Building a superpotential for a Coulomb-plus-square-root potential for charmonium, one function at a time

In the continuum in three dimensions, H = −0.625∇² + V(r), in GeV and GeV⁻¹, for two quarks of mass 1.6, with V(r) = −0.2/r + 0.7√r. Bound the lowest level E with ℓ = 0 and with ℓ = 1 by factorizing H. Errors are relative to the kinetic energy.

Bounds are rounded outwards (lower ones down, upper ones up). Errors come from the printed numbers, unless stated otherwise.

For ℓ = 0 and any φ(r), let A = d/dr − 1/r + φ. On reduced radial functions H = 0.625A†A + L, where L = V + 0.625(φ′ + 2φ/r − φ²), so E ≥ inf L (Barta), as A†A ≥ 0. If the solution of Au = 0 has a finite norm and energy, it gives the upper bound ⟨L⟩. Maximizing inf L is a convex problem. Of 28 candidate terms, each step adds the one that does best and can be rounded and proved in interval arithmetic, with near ties going to the shorter formula. A few of the others, picked by rank, are compared with it, using unrounded and uncertified optima. The tables give each step's bounds, L at a few radii, and the time to round and prove the lower bound. Errors are measured from the middle of the node count's interval.

1. Alone, a constant leaves an error of 41%. Using 1/(5 + r) instead would make it 1.5 times as large, and using e^(−0.2r) instead would make it 1.6 times as large. With φ = 0.7, L = 0.675/r − 0.30625 + 0.7√r ≥ 1, tightest at r ≈ 1.5. Here u = r exp(−0.7r).
2. Adding 1/(5 + r) removes 97% of the error. That gain would be 94% as large with e^(−0.5r), 89% with r e^(−0.04r²) and under 1% with 1/r. With φ = 1.9 − 8.31/(5 + r), L = 2.175/r − 2.25625 + 0.7√r − 10.3875/(r(5 + r)) + 19.73625/(5 + r) − 37.9663125/(5 + r)² ≥ 1.1219, tightest at r ≈ 1.0 and 3.3. Here u = r (5 + r)^(8.31) exp(−1.9r).
3. Adding r e^(−r) removes 81% of the error. That gain would be 97% as large with e^(−2r), 45% with r e^(−4r²) and under 1% with 1/r. With φ = 1.95 − 8.84/(5 + r) + 0.0789r e^(−r), L = 2.2375/r − 2.3765625 + 0.7√r − 11.05/(r(5 + r)) + 21.5475/(5 + r) − 43.316/(5 + r)² + 0.1479375e^(−r) − 0.24163125r e^(−r) + 0.871845r e^(−r)/(5 + r) − 0.00389075625r²e^(−2r) ≥ 1.12505, tightest at r ≈ 0.56 and 2.3.
4. Adding r/(0.25 + r²) removes 69% of the error. That gain would be 99% as large with r e^(−2r). With φ = 1.968 − 9.01/(5 + r) + 0.086r e^(−r) + 0.00883r/(0.25 + r²), φ′ = 9.01/(5 + r)² + 0.086(1 − r)e^(−r) − 0.03532(1 + 2r)(2r − 1)/(1 + 4r²)² and L ≥ 1.12555, tightest at r ≈ 0.76 and 2.5.
5. Adding r e^(−0.04r²) removes 57% of the error. That gain would be 97% as large with r e^(−0.2r). With φ = 1.988 − 9.107/(5 + r) + 0.0862r e^(−r) + 0.00797r/(0.25 + r²) − 0.00333r e^(−0.04r²), φ′ = 9.107/(5 + r)² + 0.0862(1 − r)e^(−r) − 0.03188(1 + 2r)(2r − 1)/(1 + 4r²)² + 0.0001332(2r² − 25)e^(−0.04r²) and L ≥ 1.125676, tightest at r ≈ 0.71, 1.8 and 3.7.

A validated node count gives 1.125772463 < E < 1.125772464, with a kinetic energy near 0.307.
step | lower | error | upper | error | L(0.3) | L(1) | L(1.9) | L(3) | L(5) | time
1 | 1 | 41% | 1.150 | 7.9% | 2.327 | 1.069 | 1.014 | 1.131 | 1.394 | 10 ms
2 | 1.1219 | 1.3% | 1.125824 | 0.017% | 1.2164 | 1.1223 | 1.1239 | 1.1222 | 1.1302 | 40 ms
3 | 1.12505 | 0.24% | 1.1257752 | 0.00089% | 1.13127 | 1.12576 | 1.12515 | 1.12538 | 1.13256 | 0.1 s
4 | 1.12555 | 0.072% | 1.12577346 | 0.00032% | 1.12714 | 1.12566 | 1.12560 | 1.12559 | 1.13004 | 0.2 s
5 | 1.125676 | 0.031% | 1.12577266 | 0.000064% | 1.126511 | 1.125770 | 1.125677 | 1.125746 | 1.12705 | 0.3 s

Refitting without one term multiplies the final unrounded error by 180 (a constant), 170 (1/(5 + r)), 21 (r e^(−r)), 3.8 (r/(0.25 + r²)) and 2.2 (r e^(−0.04r²)). At step 5 the dual optimum (uncertified), the lowest-energy distribution that these terms can't rule out, puts probabilities 0.006, 0.192, 0.608 and 0.194 at r ≈ 0.177, 0.723, 1.85 and 3.69. Its ⟨r⟩ ≈ 1.98 and ⟨V⟩ ≈ 0.820 compare with the true 1.98 and 0.819.

For ℓ = 1, L = V + 0.625(φ′ + 4φ/r − φ²).

1. Alone, a constant leaves an error of 25%. Using 1/(10 + r) instead would make it 1.4 times as large, and using e^(−0.1r) instead would make it 1.5 times as large. With φ = 0.7, L = 1.55/r − 0.30625 + 0.7√r ≥ 1.418, tightest at r ≈ 2.7. Here u = r² exp(−0.7r).
2. Adding e^(−0.2r) removes 98% of the error. That gain would be 99% as large with r e^(−0.1r). With φ = 1.364 − 1.174e^(−0.2r), L = 3.21/r − 1.16281 + 0.7√r − 2.935e^(−0.2r)/r + 2.14842e^(−0.2r) − 0.8614225e^(−0.4r) ≥ 1.5012, tightest at r ≈ 4.3. Here u = r² exp(−1.364r − 5.87e^(−0.2r)).
3. Adding r e^(−r²) removes 53% of the error. That gain would be 99% as large with r/(100 + r²). With φ = 1.364 − 1.1778e^(−0.2r) − 0.033r e^(−r²), L = 3.21/r − 1.16281 + 0.7√r − 2.9445e^(−0.2r)/r + 2.155374e^(−0.2r) − 0.867008025e^(−0.4r) − 0.103125e^(−r²) + 0.056265r e^(−r²) + 0.04125r²e^(−r²) − 0.04858425r e^(−r(0.2 + r)) − 0.000680625r²e^(−2r²) ≥ 1.50227, tightest at r ≈ 2.3 and 4.2.

A validated node count gives 1.5032229 < E < 1.5032230, with a kinetic energy near 0.344.
step | lower | error | upper | error | L(0.9) | L(2) | L(3.1) | L(4.4) | L(7) | time
1 | 1.418 | 25% | 1.527 | 6.9% | 2.080 | 1.459 | 1.426 | 1.514 | 1.767 | 8 ms
2 | 1.5012 | 0.59% | 1.503250 | 0.0079% | 1.5375 | 1.5015 | 1.5023 | 1.5013 | 1.5218 | 50 ms
3 | 1.50227 | 0.28% | 1.503239 | 0.0047% | 1.50580 | 1.50248 | 1.50279 | 1.50234 | 1.5228 | 0.1 s

At step 3 the dual optimum (uncertified), the lowest-energy distribution that these terms can't rule out, puts probabilities 0.054, 0.449 and 0.497 at r ≈ 1.13, 2.25 and 4.29. Its ⟨r⟩ ≈ 3.20 and ⟨V⟩ ≈ 1.16 compare with the true 3.20 and 1.16.

These factorizations alone put the excitation energy between 0.3764 and 0.3776.